Is AlF₂⁺ linear or bent?

Let ρ be the departure of the F–Al–F angle of AlF₂⁺ from 180°, in radians, and model the bend as motion in a whole plane with radius ρ. In cm⁻¹,

H = −1.67∇² + V, V = 5224ρ² + 448ρ⁴.

V was fitted to CCSD(T)/def2-TZVPP energies along a relaxed scan to ρ = 0.8 (rms error 1 cm⁻¹), and K = 1.67 comes from the mass-weighted length of that path's inner part; the rounded numbers define H. Its levels E(n, ℓ) have n radial nodes and angular momentum ℓ. Bound γ = 1 − 4[E(0,1) − E(0,0)]/[E(1,0) − E(0,0)], which is −1 for a harmonic linear molecule and +1 for a rigidly bent one. All claims are about this model, not about experiment.

Bounds, including derived ones, are rounded outwards (lower ones down, upper ones up). Slacks come from the printed numbers.

V is lowest at 180°, with harmonic quantum 2√(1.67·5224) = 186.8. Put t = ρ². The uncertainty relation in sector ℓ is ⟨−∇²⟩⟨t⟩ ≥ (ℓ + 1)², so a line under V(t) gives a bound. V exceeds its tangent at t = b by 448(t − b)². For ℓ = 0, b = 0.02 gives −0.179 + 2√(1.67·5241.92), so E(0,0) ≥ 186.94. For ℓ = 1, b = 0.04 gives −0.717 + 4√(1.67·5259.84), so E(0,1) ≥ 374.17. For ℓ = 2, b = 0.05 gives −1.120 + 6√(1.67·5268.8), so E(0,2) ≥ 561.69.

From above, the radial function ρ^p exp(−kt) has ⟨tʲ⟩ = (p + 1)…(p + j)/(2k)ʲ and kinetic energy 2Kk(1 + ℓ²/p), or 2Kk at ℓ = 0. For ℓ = 0, p = 0 and k = 28.1 give kinetic energy 93.85400 and ⟨V⟩ = 92.95374 + 0.28368, so E(0,0) ≤ 187.0915. For ℓ = 1, p = 1 and k = 28.1 give kinetic energy 187.70800 and ⟨V⟩ = 185.90747 + 0.85105, so E(0,1) ≤ 374.4666. For ℓ = 2, p = 2 and k = 28.1 give kinetic energy 281.56200 and ⟨V⟩ = 278.86121 + 1.70211, so E(0,2) ≤ 562.1254.

Barta's bound, the least local energy Hψ/ψ of a nodeless radial function, can follow the shape of V. The function exp(−28.9864t)(1 + 1.24t)^0.79 has local energy

(187.085 + 464.536t + 252.371t² + 513.51t³ + 688.845t⁴)/(1 + 1.24t)²,

which dips to 187.08542 at t = 0 and 187.08493 at t = 0.033. The table gives its minimum, checked by Sturm's theorem, and each bound's slack, which is its distance to the opposite bound in the last row of the final table, relative to the zero-point energy 187.1.

ℓ | Barta's function | bound | slack | slack of the tangent | slack from above
0 | exp(−28.9864t)(1 + 1.24t)^0.79 | 187.0849 | 0.0033% | 0.081% | 0.00026%
1 | ρ exp(−30.1342t)(1 + 0.585t)^3.6 | 374.4567 | 0.0051% | 0.16% | 0.00022%
2 | ρ² exp(−30.6253t)(1 + 0.477t)^5.4 | 562.110 | 0.0076% | 0.23% | 0.00062%

E(1,0) has a node, so Barta's bound does not reach it. Write V = −2.453248 + 5290.304ρ² + 448(ρ² − 0.074)², and replace the square of R = ρ² − 0.074 by RPR ≤ R², where P projects on N states of the oscillator in front, as Bazley and Fox do. That lowers every level and leaves a finite matrix. With Ritz values from above, in N + 1 states:

N | E(0,0) | E(0,1) | E(0,2) | E(1,0) | γ | time
1 | [186.95, 187.10] | [374.18, 374.47] | [561.70, 562.13] | [561.65, 562.41] | [−1.0027, −0.9930] | 10 ms
2 | [187.09101, 187.09102] | [374.46619, 374.46620] | [562.12424, 562.12425] | [561.84, 562.41] | [−1.0001, −0.9969] | 10 ms
3 | [187.09101, 187.09102] | [374.46619, 374.46620] | [562.12424, 562.12425] | [562.40775, 562.40777] | [−0.996983, −0.996981] | 10 ms

So in this model AlF₂⁺ is close to the linear limit. E(1,0) − E(0,2), which is zero for an oscillator, lies in [0.28350, 0.28353]; first order in 448ρ⁴ gives 2·448·1.67/5224 = 0.286.

Gaps and ratios use the printed bounds unless stated. Intermediate decimals and uncertified values are each rounded from full precision. The verdict uses the row N = 3.